Bounds on the charge dispersion of a superconducting island with Josephson energy −25 cos φ − 5 cos 2φ + 5 cos 3φ

A superconducting island has H = 4(n − g)² + V in units of its charging energy e²/2C, with V = −25 cos φ − 5 cos 2φ + 5 cos 3φ. The phase φ has period 2π, and n = −i d/dφ counts Cooper pairs, with no cut-off. The offset charge is g. V has a local minimum of −25.0 at φ = 0; a local minimum of 15.0 at φ = π; local maxima of 21.3 at φ ≈ ±2.30. Bound the charge dispersion, Δ, which is the ground energy at g = ½ minus that at g = 0.

Bounds, including derived ones, are rounded outwards (lower ones down, upper ones up). The relative width of Δ's interval comes from the printed numbers.

Gauging g away makes ψ periodic at g = 0 and antiperiodic at g = ½. Let E₀ be the lowest periodic level, and E₊ and E₋ the lowest even and odd antiperiodic ones, so that Δ = min(E₊, E₋) − E₀. In z = cos φ, V = 20z³ − 10z² − 40z + 5. Each of these states has the sign of a known function G, so μₜ = ∫zᵗ Gψ dφ are moments of a positive measure (Handy and Bessis). Write (H − E)Gh = GR, with primes for d/dz. Then ∫GRψ = 0 for h = zᵗ is their recursion, and their Hankel minors are nonnegative.
For E₀, with G = 1 and μ₀ = 1:
  R = (4z² − 4)h″ + 4zh′ + (20z³ − 10z² − 40z + 5 − E)h
  20μₜ₊₃ − 10μₜ₊₂ − 40μₜ₊₁ + [(4t² + 5) − E]μₜ − 4t(t − 1)μₜ₋₂ = 0
  μ₃ = −0.25 + 0.05E + 2μ₁ + 0.5μ₂
  μ₄ = −0.125 + 0.025E + 0.55μ₁ + 0.05Eμ₁ + 2.25μ₂
  μ₅ = (−13 + 9E + 342μ₁ + 2Eμ₁ + 86μ₂ + 4Eμ₂)/80
  μ₂μ₄ − μ₃² = (−25 + 10E − E² + 400μ₁ − 80Eμ₁ + 50μ₂ − 10Eμ₂ − 1600μ₁² − 580μ₁μ₂ + 20Eμ₁μ₂ + 800μ₂²)/400 ≥ 0
For E₊, with G = cos(φ/2) and μ₀ = 1:
  R = (4z² − 4)h″ + (8z − 4)h′ + (20z³ − 10z² − 40z + 6 − E)h
  20μₜ₊₃ − 10μₜ₊₂ − 40μₜ₊₁ + [2(2t² + 2t + 3) − E]μₜ − 4tμₜ₋₁ − 4t(t − 1)μₜ₋₂ = 0
  μ₃ = −0.3 + 0.05E + 2μ₁ + 0.5μ₂
  μ₄ = 0.05 + 0.025E + 0.3μ₁ + 0.05Eμ₁ + 2.25μ₂
  μ₅ = (−14 + 9E + 364μ₁ + 2Eμ₁ + 50μ₂ + 4Eμ₂)/80
  μ₂μ₄ − μ₃² = (−36 + 12E − E² + 480μ₁ − 80Eμ₁ + 140μ₂ − 10Eμ₂ − 1600μ₁² − 680μ₁μ₂ + 20Eμ₁μ₂ + 800μ₂²)/400 ≥ 0
For E₋, with G = sin(φ/2) and μ₀ = 1:
  R = (4z² − 4)h″ + (8z + 4)h′ + (20z³ − 10z² − 40z + 6 − E)h
  20μₜ₊₃ − 10μₜ₊₂ − 40μₜ₊₁ + [2(2t² + 2t + 3) − E]μₜ + 4tμₜ₋₁ − 4t(t − 1)μₜ₋₂ = 0
  μ₃ = −0.3 + 0.05E + 2μ₁ + 0.5μ₂
  μ₄ = −0.35 + 0.025E + 0.3μ₁ + 0.05Eμ₁ + 2.25μ₂
  μ₅ = (−30 + 9E + 300μ₁ + 2Eμ₁ + 50μ₂ + 4Eμ₂)/80
  μ₂μ₄ − μ₃² = (−36 + 12E − E² + 480μ₁ − 80Eμ₁ − 20μ₂ − 10Eμ₂ − 1600μ₁² − 680μ₁μ₂ + 20Eμ₁μ₂ + 800μ₂²)/400 ≥ 0

An h with R > 0 contradicts this, and so excludes E. For G = 1 and E = −18.5,
  h = −z³ − 10z² − 10z
  h′ = −3z² − 20z − 10
  h″ = −6z − 20
  R = −20z⁶ − 190z⁵ − 60z⁴ + 440.5z³ + 5z² − 251z + 80
R is positive for −1 < z < 1, with minimum 0.75 at z ≈ 0.514. Here h changes sign at z = 0. Kept only where h < 0, so that hR < 0, the test function is a trial state of energy below E, so E₀ < −18.5.
For G = cos(φ/2) and E = −23,
  h = z + 2
  h′ = 1
  h″ = 0
  R = 20z⁴ + 30z³ − 60z² − 43z + 54
R is positive for −1 < z < 1, with minimum 0.92 at z ≈ 0.976. As h > 0 too, the local energy E + R/h exceeds E, and E₊ > −23 (Barta).
The table has the best bounds found as more moments are used, each with an exactly checked h. Diagonalization guides the search for E.

moments up to | E₀ | E₊ | E₋ | Δ | seconds
z⁴ | [−23.2, 5.1] | [−22.4, −13.9] | [−18.4, 21.1] | ≤ 9.3 | 0.09
z⁶ | [−20.4, −18.8] | [−20.2, −18.8] | [−7.5, −5.3] | ≤ 1.6 | 0.09
z⁸ | [−19.700, −19.59] | [−19.663, −19.636] | [−6.98, −6.48] | ≤ 0.064 | 0.1
z¹⁰ | [−19.659, −19.648] | [−19.6567, −19.6512] | [−6.781, −6.762] | ≤ 0.0078 | 0.1
z¹² | [−19.653724, −19.653635] | [−19.653639, −19.653570] | [−6.77051, −6.76972] | ≤ 0.000154 | 0.1
z¹⁶ | [−19.65367917, −19.65367896] | [−19.65360516, −19.65360502] | [−6.77009224, −6.77009210] | [0.00007380, 0.00007415] | 0.2
z²⁰ | [−19.6536790666, −19.6536790663] | [−19.6536050839, −19.6536050832] | [−6.7700921646, −6.7700921642] | [0.0000739824, 0.0000739834] | 0.2

The last interval for Δ has a width of 1.4×10⁻⁵ times its midpoint. At g = ½ the ground state is even about φ = 0 in this gauge, and the first excitation energy lies in [12.8835129186, 12.8835129197].

The same method gives Δ as the capacitance is scaled, with V and the unit of energy kept. The factors 2 and 3 were not tried, as diagonalization gives too small a Δ there.

factor | Δ
0.5 | [0.006044098, 0.006044190]
1 | [0.0000739824, 0.0000739834]